A rational local energy for a three-term power-law potential in three dimensions

A particle in three dimensions has H = −∇² + V with V = r³/4 − r²/4 + 2/r² (ħ²/2m = 1). E₀ is its lowest energy. Bound E₀ by Barta's inequality, with a polynomial factor in the positive function, and by a trial state.

Bounds are rounded outwards (lower ones down, upper ones up). Gaps and percentages come from the rounded numbers as printed.

The ground state has no node, so work among radial states. Here ∇²ψ = ψ″ + 2ψ′/r, with weight r².

If ψ > 0 and U = Hψ/ψ, the energy of any gψ is ∫ψ²(g′² + Ug²) with the same weight, so E₀ ≥ inf U.

Take ψ = φ = r e^(−r). Then
  ψ′/φ = 1/r − 1
  ∇²ψ/φ = 1 − 4/r + 2/r²
  U = r³/4 − r²/4 − 1 + 4/r
  r(U − 11/6) = r⁴/4 − r³/4 − 17r/6 + 4 = (r − 7/4)²(r²/4 + 5r/8 + 2845/2496) + (11/39)(r − 43/32)² ≥ 0
so E₀ ≥ 11/6 > 1.833.

Take ψ = (1 − r + 7r²/3)φ with φ = r e^(−7r/3). It is positive, as 7r²/3 − r + 1 = (1/4)(r − 2)² + 25r²/12. Then
  ψ′/φ = −49r²/9 + 28r/3 − 13/3 + 1/r
  ∇²ψ/φ = 343r²/27 − 49r + 427/9 − 46/(3r) + 2/r²
  U = (7r⁵/12 − 5r⁴/6 + r³/2 − 1399r²/108 + 49r − 385/9 + 40/(3r))/(1 − r + 7r²/3)
  r(7r² − 3r + 3)(U − 172/75) = 7r⁶/4 − 5r⁵/2 + 3r⁴/2 − 49423r³/900 + 3847r²/25 − 10141r/75 + 40 = (r − 2)²[r(r − 2/3)²(7r/4 + 41/6) + (125/6)(r − 5/8)² + 487r/5400 + 97/1152] + 4(r − 4/3)² ≥ 0
so E₀ ≥ 172/75 > 2.293.

Upper bound. The mean energy of any trial state is at least E₀. The state ψ = r e^(−a²r²/2) has ⟨rⁿ⁺²⟩/⟨rⁿ⟩ = (n + 5)/(2a²) and ⟨r⟩ = 8/(3√π·a), and kinetic energy 7a²/6. So ⟨H⟩ = 7a²/6 + 2/(√π·a³) − 5/(8a²) + 4a²/3, which has a minimum near a = 0.857, and a = 7/8 gives E₀ ≤ 343/384 + 1024/(343√π) − 40/49 + 49/48 < 2.783.

So 2.293 ≤ E₀ ≤ 2.783, a gap of 31% of the zero-point energy (1.60). Numerically (uncertified) E₀ ≈ 2.7630. On the same scale the lower bounds 1.833 and 2.293 miss it by 58% and 29%, and the upper by 1.3%.